Bose–Bose mixture on the body-centred cubic lattice at filling 3/4 + 1/4

Each site of the infinite body-centred cubic lattice holds any number of bosons a and b, with n = n_a + n_b. A site has 8 neighbours.
H = −Σ_⟨ij⟩ K_ij + Σ u_i, with K_ij = a_i†a_j + b_i†b_j + h.c. and u = 30n_a(n_a − 1) + 30n_b(n_b − 1) − 15n_a n_b.
Bound e, the lowest energy per site at mean density ⟨n_a⟩ = 3/4 and ⟨n_b⟩ = 1/4.

Bounds and percentage ranges are rounded outwards (lower ends down, upper ends up), and the tail's coefficients down. Gaps and other percentages come from the printed numbers.

Anderson's bound writes H as a sum of overlapping cluster Hamiltonians h, each at least its lowest level. A chemical potential handles the density: replacing u by v = u + 2n_a + 17.17n_b shifts e by 5.7925. Each h conserves N = Σ n, so small N can be diagonalized (levels at or near the minimum are rounded down, to certified floors). For the tail of large N, h is bounded by a sum of one-site floors, since ±K_ij ≤ n_i + n_j, and minimizing over the composition gives u ≥ (45/4)n² − 30n. Of the coefficients of n_a and n_b, the lower is used for n.
A bond has h = −K₁₂ + (1/8)(v₁ + v₂). On |ab, a⟩, |a², b⟩, |a²b, 0⟩ (symmetrized) it is [−0.22875, −√2, −√2; −√2, 10.14625, −1; −√2, −1, 6.39625]. For N = 0…6 the lowest levels, with their (N_a, N_b), are 0, −0.7501 (1, 0), −0.7501 (1, 1), −0.7503 (2, 1), 0.039 (2, 2), 4.224 (3, 2), 9.278 (3, 3). For whole n the floor is 1.40625n² − 4.5n ≥ 5n − 15.844 on each end, so h ≥ 5N − 31.688, which is at least 3.312 from N = 7 on. So e ≥ −5.7925 + 4 × (−0.7503) ≥ −8.794.

Trial states bound e from above. The best Gutzwiller product of one-site states that was found has probabilities P(0), P(1), … ≈ 0.235, 0.535, 0.225, 0.005, <0.001, … with |⟨a⟩| = 0.53 and |⟨b⟩| = 0.44. From its unrounded amplitudes, on-site energy −2.8493 and hopping −3.8045 give e ≤ −6.653. Products of clusters of 2 sites, holding 1/8 of the bonds, give −6.672. Those of 3 sites, holding 1/6 of the bonds, give −6.678.

In the table, a cluster's bonds first have equal weights within a class, each with its share of its ends. Then each u, n_a, n_b and bond gets its own weight. The chemical potential is optimized for every entry. Sectors up to the listed N are certified one by one, on symmetric states, which hold the lowest level by Perron–Frobenius. Gaps from the reweighted bounds to −6.678 are relative to T = 3.83, the size of the hopping energy in the cluster product.
clusters | sites | N ≤ | states in the largest sector | e ≥ (equal) | e ≥ (reweighted) | gap | seconds
bonds | 2 | 18 | 50 | −8.793 | −8.793 | 55% | 0.9
pairs of adjacent bonds | 3 | 11 | 300 | −8.068 | −8.067 | 36% | 2
4-rings | 4, 4 | 14 | 1900 | −7.966 | −7.966 | 34% | 7

For the 4-rings, leaving the weights of n, of u or of the bonds unoptimized gives −7.966, −7.966 or −7.966. With all weights free, also making equivalent sites agree on every P(n) up to n = 4 adds nothing visible. Thus −7.966 ≤ e ≤ −6.678, and the Gutzwiller bound is too high by 0.65% to 35% of T.

With the hopping scaled by s, using reweighted pairs of adjacent bonds:
s | e ≥ | Gutzwiller e ≤
1/4 | −4.574 | −4.304
1/2 | −5.595 | −4.972
3/4 | −6.771 | −5.757
5/4 | −9.462 | −7.659
3/2 | −10.941 | −8.772
2 | −14.095 | −11.298
As e is concave in s, the true hopping energy at s = 1 is at least (−14.095 + 6.678)/1 = −7.417 and at most (−6.678 + 4.574)/0.75 < −2.805.